Anticommutation bounds for Ising bonds with mixed axes in a field on a 14-site fragment of the face-centred cubic lattice

With Pauli matrices X, Y, Z on 14 sites, H is the sum of
XᵢXⱼ on i–j = 1–5, 2–10, 3–11, 4–12, 5–13, 10–14
2ZᵢZⱼ on i–j = 1–7, 2–8, 3–5, 3–10, 3–12, 4–5, 4–6, 5–7, 5–12, 7–13, 8–10, 8–14, 9–11, 10–11, 10–12
−2Zᵢ on every site
Bound its lowest eigenvalue E₀.

Bounds, including those on the stars' eigenvalues, are rounded outwards (lower ones down, upper ones up). Percentages come from the printed bounds.

The 35 terms alone give E₀ ≥ −6×1 − 29×2 = −64. If strings P anticommute in pairs, (Σ cP)² = Σ c². Split H into such groups, and add up their minima:
  X₁X₅ + 2Z₁Z₇ ≥ −√5
  X₂X₁₀ + 2Z₂Z₈ ≥ −√5
  X₃X₁₁ + 2Z₉Z₁₁ ≥ −√5
  X₄X₁₂ + 2Z₄Z₆ ≥ −√5
  X₅X₁₃ + 2Z₇Z₁₃ ≥ −√5
  X₁₀X₁₄ + 2Z₈Z₁₄ ≥ −√5
  the 23 terms left, one by one, ≥ −46
So E₀ ≥ −6×√5 − 23×2 ≥ −59.417.

Halving some terms between two groups does better:
  0.5X₁X₅ + 2Z₅Z₁₂ ≥ −√4.25
  0.5X₁X₅ − 2Z₅ ≥ −√4.25
  0.5X₂X₁₀ + 2Z₁₀Z₁₁ ≥ −√4.25
  0.5X₂X₁₀ − 2Z₂ ≥ −√4.25
  0.5X₃X₁₁ − 2Z₃ ≥ −√4.25
  0.5X₃X₁₁ − 2Z₁₁ ≥ −√4.25
  0.5X₄X₁₂ + 2Z₃Z₁₂ ≥ −√4.25
  0.5X₄X₁₂ + 2Z₁₀Z₁₂ ≥ −√4.25
  0.5X₅X₁₃ + 2Z₃Z₅ ≥ −√4.25
  0.5X₅X₁₃ + 2Z₄Z₅ ≥ −√4.25
  0.5X₁₀X₁₄ + 2Z₈Z₁₄ ≥ −√4.25
  0.5X₁₀X₁₄ − 2Z₁₄ ≥ −√4.25
  the 17 terms left, one by one, ≥ −34
So E₀ ≥ −12×√4.25 − 17×2 ≥ −58.739.

Or split H into stars, each with the field on a site and half of each of its bonds. Their lowest eigenvalues are at least −3.042 for {1,2,13,14}, −5.025 for {3,12}, −4.032 for {4,11}, −6.083 for {5,10}, −3 for {6,9} and −5 for {7,8}, so E₀ ≥ −58.448.

From above, take a stabilizer state with Z₁ = Z₂ = Z₅ = Z₆ = Z₉ = Z₁₀ = Z₁₂ = Z₁₃ = Z₁₄ = +1 and Z₁Z₇ = Z₂Z₈ = Z₃Z₅ = Z₄Z₅ = Z₉Z₁₁ = −1. Then Z₃Z₁₀ = Z₃Z₅·Z₅·Z₁₀ = −1, Z₃Z₁₂ = Z₃Z₅·Z₅·Z₁₂ = −1, Z₄Z₆ = Z₄Z₅·Z₅·Z₆ = −1, Z₅Z₇ = Z₁Z₇·Z₁·Z₅ = −1, Z₇Z₁₃ = Z₁Z₇·Z₁·Z₁₃ = −1, Z₈Z₁₀ = Z₂Z₈·Z₂·Z₁₀ = −1, Z₈Z₁₄ = Z₂Z₈·Z₂·Z₁₄ = −1, Z₁₀Z₁₁ = Z₉Z₁₁·Z₉·Z₁₀ = −1, Z₅Z₁₂ = Z₅·Z₁₂ = +1 (frustrated), Z₁₀Z₁₂ = Z₁₀·Z₁₂ = +1 (frustrated), Z₃ = Z₃Z₅·Z₅ = −1 (frustrated), Z₄ = Z₄Z₅·Z₅ = −1 (frustrated), Z₇ = Z₁Z₇·Z₁ = −1 (frustrated), Z₈ = Z₂Z₈·Z₂ = −1 (frustrated) and Z₁₁ = Z₉Z₁₁·Z₉ = −1 (frustrated). The other 6 terms average 0, as each anticommutes with one of these (X₁X₅ with Z₁, X₂X₁₀ with Z₂, X₃X₁₁ with Z₃Z₅, X₄X₁₂ with Z₁₂, X₅X₁₃ with Z₅, X₁₀X₁₄ with Z₁₀). So E₀ ≤ −22×2 + 7×2 = −30.

A Lanczos vector on 16,384 states certifies E₀ ≤ −30.61487. Relative to that upper bound, the groups are 92% off, the stars 91% and the stabilizer state 2.0%. A moment bound minimizes ⟨H⟩ requiring only ⟨O†O⟩ ≥ 0, for O in the span of 1 and:
  the 42 single Paulis (49 moments after symmetry): E₀ ≥ −37.003, 21% off
  the 35 terms, knowing only which anticommute (Lovász): E₀ ≥ −58.359, 91% off
  the terms, with their true products (174 moments): E₀ ≥ −30.849, 0.76% off
  + all strings on a site or bond (304 moments, 0.3 s): E₀ ≥ −30.6219, 0.023% off
  + products of touching terms (592 moments, 0.7 s): E₀ ≥ −30.6149, <0.001% off
  + products of any two terms (4088 moments, 180 s): E₀ ≥ −30.6149, <0.001% off

Uncertified means of each type of term:
term | Lovász | last relaxation | a ground state
XX | −0.119 | −0.197 | −0.197
ZZ | −0.993 | −0.822 | −0.822
Z | 0.995 | 0.170 | 0.170